Magnetization steps of spins 1 on a ring of 17 with second-neighbour bonds

All 17 sites have spin s = 1. H = Σ J Sᵢ·Sⱼ over 34 bonds:
J = 2 on the path 1–2–…–17, 1–17
J = 1 on 1–3, 1–16, 2–4, 2–17, 3–5, 4–6, 5–7, 6–8, 7–9, 8–10, 9–11, 10–12, 11–13, 12–14, 13–15, 14–16, 15–17
Bound the lowest energy E(S) of each total spin. With M the total Sᶻ, which M are provably the ground state's in H − hM?

Bounds on E(S) are rounded outwards (lower ones down, upper ones up), and the largest ε is rounded up. Gaps, steps and percentages come from the printed numbers.

The polarized state has E(17) = 17×2 + 17×1 = 51. A magnon Σ uᵢS⁻ᵢ lowers this by ε if εuᵢ = Σⱼ J sⱼ(uᵢ − uⱼ). Here Σⱼ J sⱼ is 6 on every site, which leads to ε(ε⁸ − 51ε⁷ + 1105ε⁶ − 13192ε⁵ + 93959ε⁴ − 402560ε³ + 987530ε² − 1208496ε + 504577)² = 0. The largest ε is just under 8.9579 (2-fold). With each spin split into 2s spins 1/2, magnons are bosons whose hard cores and SᶻSᶻ repulsion (J > 0) only raise the energy, so E(17 − k) ≥ 51 − 8.9579k, and ε is the saturation field.

For S = 5, split H − 3M into solvable pieces and their symmetry images, whose minima add up to a lower bound. S(A) sums the spins on the sites A. M′ is a piece's own M:
  0.5 S(1,2,3)² − M′ is least at spin 0: 0.5×0 − 1×0 = 0 [17 images]
Bonds in several pieces get their full J: 2×1 = 2 on 1–2 (and bonds equivalent by symmetry). The pieces' fields total 3×1 = 3 on every site. Subtract the squares' s(s+1) terms, 51. The sum is −51, so at M = S, E(S) ≥ −51 + 3S.

A moment bound minimizes ⟨H⟩ requiring only ⟨O†O⟩ ≥ 0 for spin polynomials O of a given degree (at degree 3, scalars and vectors on connected sites), and that S² acts as S(S+1) in the moments used. From degree 2 it also uses two facts about a sector's lowest state: ⟨[H, Sᵢ·Sⱼ×Sₖ]⟩ = 0, and ⟨[O, [H, O]]⟩ ≥ 0 for O = Σ c Sᵢ·Sⱼ. At S = 5 the sizes are 8 (<0.1 s), 332 (0.5 s) and 1457 (4 s) moments. Certified bounds on E(S), with the pieces retuned for each S:
S | multiplets | magnons ≥ | pieces ≥ | degree 1 ≥ | degree 2 ≥ | degree 3 ≥ | trial ≤
16 | 16 | 42.042 | 42.000 | 21.379 | 41.293 | 41.938 | 42.043
15 | 136 | 33.084 | 33.000 | 12.948 | 32.112 | 32.975 | 33.218
14 | 799 | 24.126 | 24.000 | 5.044 | 23.458 | 24.352 | 24.769
13 | 3604 | 15.168 | 15.000 | −2.333 | 15.334 | 16.216 | 16.704
12 | 13,192 | 6.210 | 6.000 | −9.183 | 7.742 | 8.616 | 9.063
11 | 40,528 | −2.748 | −2.000 | −15.507 | 0.684 | 1.565 | 2.248
10 | 106,828 | −11.706 | −8.000 | −21.303 | −5.837 | −4.969 | −4.012
9 | 245,242 | −20.664 | −14.000 | −26.572 | −11.818 | −10.988 | −9.933
8 | 495,312 | −29.622 | −20.000 | −31.315 | −17.253 | −16.489 | −15.399
7 | 885,768 | −38.579 | −26.000 | −35.530 | −22.140 | −21.446 | −20.450
6 | 1,406,886 | −47.537 | −32.000 | −39.219 | −26.470 | −25.800 | −24.684
5 | 1,983,696 | −56.495 | −36.000 | −42.380 | −30.221 | −29.489 | −28.685
4 | 2,469,624 | −65.453 | −39.000 | −45.015 | −33.366 | −32.549 | −31.301
3 | 2,677,704 | −74.411 | −42.000 | −47.123 | −35.890 | −35.035 | −33.682
2 | 2,448,816 | −83.369 | −45.000 | −48.703 | −37.759 | −36.967 | −35.723
1 | 1,730,787 | −92.327 | −48.000 | −49.757 | −38.931 | −38.305 | −37.379
0 | 625,992 | −101.285 | −51.000 | −50.284 | −39.463 | −38.918 | −38.805

Relative to the spectrum's width, about 51 + 38.805 = 89.805, the worst gaps to the trial energies are 70% for magnons (at S = 0), 14% for pieces (at S = 0), 23% for degree 1 (at S = 16), 2.5% for degree 2 (at S = 3) and 1.5% for degree 3 (at S = 3).

M = S is lowest wherever its trial energy − hS is below the lower bound − hS′ of every other spin S′. That proves these steps below saturation:
  M = 0 between h = 0 and −38.305 + 38.805 = 0.5
This, at M = 0, spans 5.6% of the saturation field. The table leaves M = 1, 2, 3, 4, 5, 6, 7, 8, 9, 10, 11, 12, 13, 14, 15 and 16 undecided.